Counting the levels of a power plus a logarithm

In the continuum in three dimensions, H = −∇² + V(r) (ħ = 1, mass ½), with V(r) = r + ln r. For E = 10, 8 and 6.4, limit the number N(ℓ) of levels below E with angular momentum ℓ, and the total Σ(2ℓ + 1)N(ℓ).

Limits and their constants are rounded outwards to the digits shown (lower ones down, upper ones up), before being turned into whole counts. The tables' limits and the percentages come from the printed numbers.

In t = ln r, N(ℓ) counts the levels of −d²/dt² − q below −λ², where λ = ℓ + ½ and q = r²(E − V). At E = 10, q = r²(10 − r − ln r), which peaks at r ≈ 5.2 and vanishes at 7.93. As q ≤ 85.23 ≤ 9.5², only ℓ ≤ 8 can count (Hardy). Each nodal interval needs its own share of ∫q₊^p dt, where q₊ = max(q, 0) (Bargmann for p = 1, otherwise Glaser–Martin–Grosse–Thirring):
∫q₊ dt ≈ 98.814, times 1/2, gives N ≤ 49.41/λ
∫q₊² dt ≈ 5677.0, times 3/16, gives N ≤ 1065/λ³
∫q₊⁴ dt ≈ 2.8442×10⁷, times 945/8192, gives N ≤ 3281000/λ⁷
∫√q₊ dt ≈ 16.510, times 2/π, gives N ≤ 10.52, as V is monotonic (Calogero–Cohn)
Solvable wells in t, with y ∝ r^b, give both limits. Morse's c + A(2y − y²) has ⌈(√A − √(λ² − c))/|b| − ½⌉ levels. A negative count means none. Interval arithmetic proves:
(a) Aimed at ℓ = 0, y = (r/5.2)² allows q ≥ 85(2y − y²), so N ≥ ⌈4.109 − λ/2⌉.
(b) Aimed at ℓ = 0, y = (r/5.2)^(3/2) allows q ≤ 87(2y − y²), so N ≤ ⌈5.719 − 2λ/3⌉.
The table has the three integral limits that depend on λ, which are to be rounded down, and the lettered ones, which are to be rounded up. Then come the range that all the limits prove, Calogero and Cohn's included, and the true N from a validated node count.
ℓ | p=1 | p=2 | p=4 | (a) | (b) | proved | N
0 | 98.9 | 8520 | 420000000 | 3.85 | 5.39 | 4–6 | 5
1 | 32.94 | 316 | 193000 | 3.35 | 4.72 | 4–5 | 4
2 | 19.8 | 68.2 | 5380 | 2.85 | 4.06 | 3–5 | 4
3 | 14.2 | 24.9 | 510 | 2.35 | 3.39 | 3–4 | 3
4 | 10.98 | 11.7 | 87.9 | 1.85 | 2.72 | 2–3 | 3
5 | 8.99 | 6.41 | 21.6 | 1.35 | 2.06 | 2–3 | 2
6 | 7.61 | 3.88 | 6.70 | 0.85 | 1.39 | 1–2 | 2
7 | 6.59 | 2.53 | 2.46 | 0.35 | 0.72 | 1 | 1
8 | 5.82 | 1.74 | 1.03 | −0.15 | 0.06 | 0–1 | 0
The total, 148, is bracketed by 4 + 12 + 15 + 21 + 18 + 22 + 13 + 15 = 120 and 6 + 15 + 25 + 28 + 27 + 33 + 26 + 15 + 17 = 192. For ℓ ≤ 8, Bargmann alone allows 831, and all the integrals 402. Numerically, as λ rises from ½, N drops at λ ≈ 1.41, 3.21, 4.96, 6.69 and 8.39. These have Σλ ≈ 24.66 and Σλ³ ≈ 1048, which are 50% and 98% of their Lieb–Thirring limits, 49.41 and 1065.

At E = 8, q = r²(8 − r − ln r), which peaks at r ≈ 4.1 and vanishes at 6.18. As q ≤ 41.85 ≤ 6.5², only ℓ ≤ 5 can count. The integrals are about 48.861, 1378.3, 1665000 and 11.651, so N ≤ 24.44/λ, 258.5/λ³, 192100/λ⁷ and 7.42.
(a) Aimed at ℓ = 4, y = (r/3.9)^(3/2) allows q ≥ −18.9 + 60(2y − y²), so N ≥ ⌈4.663 − 2√(λ² + 18.9)/3⌉.
(b) Aimed at ℓ = 0, y = (r/4.2)² allows q ≥ 41(2y − y²), so N ≥ ⌈2.701 − λ/2⌉.
(c) Aimed at ℓ = 0, y = (r/4.1)^(3/2) allows q ≤ 42(2y − y²), so N ≤ ⌈3.821 − 2λ/3⌉.
ℓ | p=1 | p=2 | p=4 | (a) | (b) | (c) | proved | N
0 | 48.9 | 2070 | 24600000 | 1.74 | 2.45 | 3.49 | 3–4 | 3
1 | 16.3 | 76.6 | 11300 | 1.59 | 1.95 | 2.83 | 2–3 | 3
2 | 9.78 | 16.6 | 315 | 1.31 | 1.45 | 2.16 | 2–3 | 2
3 | 6.99 | 6.03 | 29.9 | 0.94 | 0.95 | 1.49 | 1–2 | 2
4 | 5.44 | 2.84 | 5.15 | 0.49 | 0.45 | 0.83 | 1 | 1
5 | 4.45 | 1.56 | 1.27 | −0.02 | −0.05 | 0.16 | 0–1 | 1
The total, 56, is bracketed by 3 + 6 + 10 + 7 + 9 = 35 and 4 + 9 + 15 + 14 + 9 + 11 = 62.

At E = 6.4, q = r²(6.4 − r − ln r), which peaks at r ≈ 3.2 and vanishes at 4.83. As q ≤ 20.87 ≤ 5.5², only ℓ ≤ 4 can count. The integrals are about 24.556, 345.30, 103677 and 8.2925, so N ≤ 12.28/λ, 64.75/λ³, 11960/λ⁷ and 5.28.
(a) Aimed at ℓ = 3, y = (r/3)^(3/2) allows q ≥ −7.75 + 28(2y − y²), so N ≥ ⌈3.027 − 2√(λ² + 7.75)/3⌉.
(b) Aimed at ℓ = 0, y = (r/3.3)² allows q ≥ 20(2y − y²), so N ≥ ⌈1.736 − λ/2⌉.
(c) Aimed at ℓ = 0, y = (r/3.2)^(3/2) allows q ≤ 21(2y − y²), so N ≤ ⌈2.556 − 2λ/3⌉.
ℓ | p=1 | p=2 | p=4 | (a) | (b) | (c) | proved | N
0 | 24.6 | 518 | 1540000 | 1.14 | 1.48 | 2.23 | 2–3 | 2
1 | 8.19 | 19.2 | 700 | 0.91 | 0.98 | 1.56 | 1–2 | 2
2 | 4.92 | 4.15 | 19.6 | 0.53 | 0.48 | 0.89 | 1 | 1
3 | 3.51 | 1.52 | 1.86 | 0.04 | −0.02 | 0.23 | 1 | 1
4 | 2.73 | 0.72 | 0.33 | −0.51 | −0.52 | −0.44 | 0 | 0
The total, 20, is bracketed by 2 + 3 + 5 + 7 = 17 and 3 + 6 + 5 + 7 = 21.